Barta's bound for the XXZ model on a 12-site fragment of the face-centred cubic lattice

For 12 spins 1/2, H = Σ (−SᵢˣSⱼˣ − SᵢʸSⱼʸ + SᵢᶻSⱼᶻ) over 19 bonds: the path 1–2–…–5, the path 8–9–…–12, 1–3, 2–4, 2–5, 3–5, 4–7, 5–8, 6–9, 8–10, 8–11, 9–11, 10–12. Bound the lowest energy E with total Sᶻ = 0, and the step from E to the lowest energy with Sᶻ = 1.

Bounds are rounded outwards (lower ones down, upper ones up) unless marked “about”. Errors and the step's range come from the printed bounds.

Every exchange element is −1/2, though the graph has odd loops, so E ≥ min Hψ/ψ for any ψ > 0 on the 924 configurations with 6 spins down. If a counts antiparallel bonds, ψ = 1 has Hψ/ψ = 4.75 − a. As a is at most 15 and averages 19×2×6×6/(12×11) = 114/11, −10.25 ≤ E ≤ −5.613.

Take ψ = tᵃ with t = 1.28. Exchanging an antiparallel bond's spins adds −½t^(the change in a) to the diagonal energy. The worst configuration at each a:
a | configurations | down spins of the worst | Hψ/ψ
15 | 2 | {1,4,5,6,10,11} | −2.75 − ½(2t⁻¹ + 13t⁻²) ≥ −7.499
14 | 14 | {2,3,6,7,10,11} | −2.25 − ½(4 + 2t⁻¹ + 8t⁻²) ≥ −7.473
13 | 82 | {2,3,4,6,10,11} | −1.75 − ½(t + 7 + t⁻¹ + 4t⁻²) ≥ −7.502
12 | 134 | {2,3,4,9,10,11} | −1.25 − ½(2t + 10) ≥ −7.530
11 | 262 | {1,2,7,8,9,10} | −0.75 − ½(3t² + 2t + 6) ≥ −7.488
10 | 194 | {2,4,5,8,9,10} | −0.25 − ½(4t² + 2t + 4) ≥ −6.807
9 | 106 | {2,4,5,6,8,9} | 0.25 − ½(6t² + t + 2) ≥ −6.306
8 | 58 | {1,6…10} | 0.75 − ½(t⁴ + t³ + 4t² + 2) ≥ −5.918
7 | 42 | {1,7…11} | 1.25 − ½(t⁶ + 2t³ + 4t²) ≥ −6.323
6 | 12 | {1,2,4,5,6,7} | 1.75 − ½(t⁴ + t³ + 2 + 2t⁻²) ≥ −2.252
5 | 6 | {1,6,8,9,10,11} | 2.25 − ½(t⁶ + 4t²) ≥ −3.226
4 | 8 | {2…7} | 2.75 − ½(t⁶ + t³ + 2t²) ≥ −2.136
3 | 2 | {1…6} | 3.25 − ½(t⁶ + 2t³) ≥ −1.047
1 | 2 | {1…5,7} | 4.25 − ½(t⁶) ≥ 2.050
So E ≥ −7.530. Raising t worsens the row a = 12, and lowering it a = 13. Numerically, those values of a hold 28% and 28% of the true state's weight.

For comparison, H is half the sum of the stars of 1, 2 and 4 bonds around every site, with the minima −(1 + 2)/4, −(2 + 2)/4 and −(4 + 2)/4, so E ≥ ½(−2×0.75 − 2×1 − 8×1.5) = −7.75.

The eigenvector certifies −6.88670 ≤ E ≤ −6.88669. Barta's and Rayleigh's bounds, each optimized, with parameters counted after symmetry and errors relative to that upper end:
  tᵃ (1 parameter): −7.526 (9.3%) and −6.686 (2.9%)
  a factor per bond (7 parameters): −7.147 (3.8%) and −6.732 (2.2%)
  + pairs at distance 2 (13 parameters): −7.025 (2.0%) and −6.826 (0.88%)
  + all pairs (21 parameters, 0.2 s): −6.976 (1.3%) and −6.8850 (0.025%)
Rayleigh's best t is about 1.455, and at its unrounded value Barta's bound is about −10.8.

With 5 spins down, such functions give [−6.744, −6.6007]. So by them alone the step lies between −6.744 + 6.885 = 0.141 and −6.6007 + 6.976 = 0.3753. That sector's eigenvector certifies [−6.60445, −6.60444], and the two eigenvectors narrow the difference to [0.28224, 0.28226].